Temple's inequality for a quadratic-plus-sextic potential in three dimensions

A particle in three dimensions has H = −∇² + V with V = 2r⁶ + r²/4 (ħ²/2m = 1). E₀ is its lowest energy. Enclose E₀ from the mean and variance of H in simple states, with a proved bound on the next level.

Bounds are rounded outwards (lower ones down, upper ones up), and energy variances are rounded up. Gaps and percentages come from the rounded numbers as printed.

The ground state has no node, so work among radial states. Here ∇²ψ = ψ″ + 2ψ′/r, with weight r².

Let E₁ be the next level in this sector. The harmonic potential V₀ = 9r² has levels eₙ = 3(4n + 3). Since
  V − V₀ + 36/5 = 2r⁶ − 35r²/4 + 36/5 = 2r²(r² − 5/4)² + 5(r² − 6/5)² + r²/8 ≥ 0
min–max gives E₁ ≥ 21 − 36/5 = 69/5.

If E₁ ≥ ρ, then (H − E₀)(H − ρ) ≥ 0, so a state of mean energy η < ρ and variance σ² gives Temple's bounds η − σ²/(ρ − η) ≤ E₀ ≤ η. Take ρ = 69/5.

For ψ = φ = e^(−3r²/2), (H − 9)ψ = (2r⁶ − 35r²/4)φ. Averaging over the normalized φ², ⟨rⁿ⁺²⟩/⟨rⁿ⟩ = (n + 3)/6, so ⟨r²⟩ = 1/2, ⟨r⁴⟩ = 5/12, ⟨r⁶⟩ = 35/72, ⟨r⁸⟩ = 35/48 and ⟨r¹²⟩ = 5005/1728. Then
  (ψ, (H − 9)ψ) = ⟨2r⁶ − 35r²/4⟩ = 35/36 − 35/8 = −245/72
  ‖(H − 9)ψ‖² = ⟨4r¹² − 35r⁸ + 1225r⁴/16⟩ = 5005/432 − 1225/48 + 6125/192 = 31045/1728
so η = 9 − 245/72 = 403/72 and σ² = 31045/1728 − (245/72)² < 6.39. Thus E₀ ≥ 403/72 − 6.39/(69/5 − 403/72) > 4.81.

So 4.81 ≤ E₀ ≤ 5.60, a gap of 15% of the zero-point energy. Numerically (uncertified) E₀ ≈ 5.310. On the same scale the lower bound misses it by 9.4%, and the upper by 5.5%. With the numerical E₁ ≈ 17.98 for ρ, this state would give about 5.081 (uncertified).